Is there a gap in a qutrit chain with the moves 01 ↔ 10 and 11 ↔ 20?

Each site of an infinite chain has the states |0⟩, |1⟩, |2⟩, and H = Σhᵢ, where hᵢ acts on 2 consecutive sites as P₁ + P₂ + P₃, with orthogonal projectors on
P₁: 3|01⟩ − |10⟩
P₂: 2|11⟩ − 3|20⟩
P₃: |22⟩
Bound Δ, the infimum of the positive spectrum over all finite defects and domain walls between zero-energy states.

All bounds are rounded outwards (lower ones down, upper ones up). The percentage width comes from the printed bounds, as does the percentage after “at least”, which is rounded down.

The moves conserve the count N(1) + 2N(2). Up to period 3, the repeating patterns on which no term acts are 0 and 12.

Upper bounds. H maps a finite defect in such patterns only to other shapes and positions of it, and any positive level among these is at least Δ. A search of hundreds of defects for low levels gave these examples:
- …000 21 1212… and …000 220 2121… form a closed class, which stays in place. On it 13H = [[4,−6], [−6,22]]. Here the lowest level is (13 − 3√13)/13 ≤ 0.1680.
- …000 211 1212…, …000 220 1212…, …000 2120 2121… and …000 2210 2121… form a closed class, which stays in place. On it 130H = [[80,−60,−60,0], [−60,337,0,−39], [−60,0,90,0], [0,−39,0,143]]. Here the lowest level is at most 0.1397, a root of 1690x³ − 6760x² + 6067x − 720.
- …1212 0 1212… belongs to a closed class of 9 shapes, which stays in place. Here the lowest level is at most 0.0243583.

On 3 sites, h₁+h₂ splits the strings on which it acts into connected classes:
001 010 100: [[9,−3,0], [−3,10,−3], [0,−3,1]]/10, eigenvalues 0, 7/10, 13/10
011 020 101 110 200: [[157,−60,−39,0,0], [−60,90,0,0,0], [−39,0,130,−39,0], [0,0,−39,53,−60], [0,0,0,−60,90]]/130, characteristic polynomial x(16900x⁴ − 67600x³ + 94679x² − 54158x + 10323), eigenvalues 0, 0.388, 0.849, 1.15, 1.61
012 102 (and 1 more with this spectrum): [[9,−3], [−3,1]]/10, eigenvalues 0, 1
022 (and 2 more with this spectrum): 1
111 120 201 210: [[80,−60,−60,0], [−60,90,0,0], [−60,0,207,−39], [0,0,−39,13]]/130, characteristic polynomial x(x − 1)(1690x² − 3380x + 477), eigenvalues 0, 0.153, 1, 1.85
211 220: [[4,−6], [−6,22]]/13, characteristic polynomial 13x² − 26x + 4, eigenvalues (13 − 3√13)/13, (13 + 3√13)/13
222: 2

Lower bounds. Let εₘ be the least nonzero level of m consecutive terms with open ends. Terms more than 1 apart commute, so their products are ≥ 0, and ‖h‖ ≤ 1. Squaring the block and adding its translates, as Knabe did, then gives Δ ≥ (mεₘ − 1)/(m − 1), which no length below makes positive. More flexibly, a semidefinite program makes Σᵢⱼhᵢhⱼ/(m − |i − j|) − γΣhᵢ/m + Y⊗1 − 1⊗Y ≥ 0 on the block, where Y acts on the excited states of m − 1 terms, within each class of strings that they connect. Over all translates Y cancels and only distant products are missing, so H² ≥ γH and Δ ≥ γ.
m | largest matrix | εₘ ≥ | in the class of | unknowns in Y | γ | seconds
2 | 5 | 0.1527 | 111 | 3 | fails (≈ −0.46) | 0.02
3 | 12 | 0.0184 | 1111 | 28 | fails (≈ −0.16) | 0.05
4 | 30 | 0.0184 | 11112 | 211 | 0.0224 | 0.3
5 | 76 | 0.0184 | 111121 | 1467 | 0.0243582 | 2
6 | 196 | 0.0184 | 1111212 | – | not run | 0.2

What mattered at m = 5. Each version of that inequality is limited by a worst block state (uncertified), whose products at distance 0, 1, … add up to about the best γ, in units of its energy. With Y = 0 it has 26, 52, 22, ≈0, ≈0% of its energy on successive terms, whereas Y forces equal shares.
version | % of its energy in the leading parts of h | products by distance | γ
Y = 0 | P₂: 53, P₁: 46, P₃: 1 | 1.000, −1.269, 0.060, ≈0, ≈0 | none
no products beyond distance 1 | P₂: 53, P₃: 25, P₁: 22 | 1.000, −1.188 | none
full | P₂: 65, P₁: 26, P₃: 9 | 1.0000, −1.0817, 0.1034, 0.0028, ≈0 | 0.0243582

So 0.0243582 ≤ Δ ≤ 0.0243583, a width of under 0.001% of the upper bound. The level ε₆ ≤ 0.0185, with 26, 53, 21, ≈0, ≈0, ≈0% of its energy on successive terms, lies at least 24% below Δ: the ends put it inside the bulk gap.